Glauber dynamics of a lattice gas on the square–octagon lattice

Every site of the square–octagon lattice (each site has 2 square bonds and 1 linking bond) has a particle (●) or none (○). A configuration's weight has a factor 3 per bond with both ends occupied and 1/8 per particle. At rate 1 each site is redrawn given the rest. Bound the generator's least nonzero decay rate Δ, for all large periodic systems whose sides are multiples of 6 cells.

All bounds and ranges are rounded outwards (lower limits down, upper ones up). The percentage width comes from the printed bounds.

Dobrushin's bound. A one-site difference between two coupled copies heals at rate 1. It spreads to a neighbour no faster than its influence, the total variation by which it changes that neighbour's law. So Δ ≥ 1 − Σ influence. Throughout, outside neighbours are treated as independent, even if shared or adjacent, which only adds cases. A site's law, as one neighbour (the partner) changes, with one row for each value of its odds:
other neighbours | odds ●:○ without the partner | P(●) if the partner is ●, ○ | influence
square bond:
square ●, linking ● | 9:8 | 27/35, 9/17 | 144/595
square ●, linking ○ | 3:8 | 9/17, 3/11 | 48/187
square ○, linking ○ | 1:8 | 3/11, 1/9 | 16/99
linking bond:
square ●● | 9:8 | 27/35, 9/17 | 144/595
square ●○ | 3:8 | 9/17, 3/11 | 48/187
square ○○ | 1:8 | 3/11, 1/9 | 16/99
Here 1 − (2·48/187 + 1·48/187) gives Δ ≥ 43/187.

Pairs. Minus the generator is a sum H of projectors hₓ = 1 − (conditional average over site x), which commute unless adjacent, so H² ≥ H + Σ{h,h′} over bonds. Also {h,h′} ≥ −c(h + h′), with c the two sites' maximal correlation given the rest. The largest distinct values:
bond | their odds without each other | joint weights | c²
square | 3:8, 3:8 | [[27,24], [24,64]] | 1152²/(51·88·51·88) = 2304/34969
linking | 3:8, 3:8 | [[27,24], [24,64]] | 1152²/(51·88·51·88) = 2304/34969
So the largest c on each bond equals the largest influence, and this gains nothing on Dobrushin.

The coefficient of h may depend on the other sites, which h leaves alone. An exact check shows {h,h′} + ah + a′h′ ≥ 0 with these a, listed by the site's odds without its partner, for partner ●, ○:
square bond: 9:8 → 0.24, 0.29; 3:8 → 0.21, 0.3; 1:8 → 0.12, 0.24
linking bond: 9:8 → 0.24, 0.29; 3:8 → 0.21, 0.3; 1:8 → 0.12, 0.24
Over its bonds, a site's a add up to 2·0.24 + 0.24 = 0.72 amid square ●●, linking ●; 0.29 + 0.21 + 0.21 = 0.71 amid square ●○, linking ●; 2·0.21 + 0.29 = 0.71 amid square ●●, linking ○; 0.3 + 0.12 + 0.3 = 0.72 amid square ●○, linking ○; 2·0.3 + 0.12 = 0.72 amid square ○○, linking ●; 2·0.24 + 0.24 = 0.72 amid square ○○, linking ○. The largest possible sum is 0.72, so Δ ≥ 0.28.

Clusters. A semidefinite program shares the products in H² among the bonds and the connected sets of k sites, so that each set's Σb{h,h′} + Σah is ≥ 0 for every boundary. Then Δ ≥ 1 − Σa, summed over the sets that contain a site.
k | shapes | boundary cases | Δ ≥ (each a constant) | Δ ≥ (each a depends on the neighbours) | unknowns in the latter | seconds
2 | 2 | 12 | 0.229 | 0.299 | 12 | 0.02
3 | 2 | 42 | 0.238 | 0.320 | 49 | 0.07
4 | 5 | 114 | 0.281 | 0.351 | 112 | 1
5 | 6 | 306 | 0.284 | 0.355 | 240 | 24
Without the positive products of non-neighbours, k = 5 gives 0.315.

Upper bound. Δ ≤ ⟨H²⟩/⟨H⟩ for any test function. Take Σεₓuₓ, with u = 1, 0 on ●, ○ and ε of one sign. With dₓ = hₓuₓ, the ratio is 1 + 2Σ_bonds Re(ε*ε′)⟨dd′⟩/Σ_sites |ε|²⟨d²⟩. Each average lies between its extremes over all boundary conditions of a surrounding patch:
patch | ⟨d²⟩ | ⟨dd′⟩ square | ⟨dd′⟩ linking | Δ ≤
6 sites (0.02 s) | 0.145 to 0.2 | −0.0466 to −0.0279 | −0.0487 to −0.0267 | 0.588
10 sites (0.02 s) | 0.153 to 0.184 | −0.0427 to −0.0299 | −0.0418 to −0.0295 | 0.515
14 sites (0.05 s) | 0.155 to 0.178 | −0.0388 to −0.0312 | −0.0384 to −0.0309 | 0.476
20 sites (2 s) | 0.158 to 0.17 | −0.0366 to −0.0319 | −0.0362 to −0.0315 | 0.440
Per cell, the last is 1 + (−8·0.0319 − 4·0.0315)/(4·0.17). So 0.355 ≤ Δ ≤ 0.440, a width of 19% of the upper bound.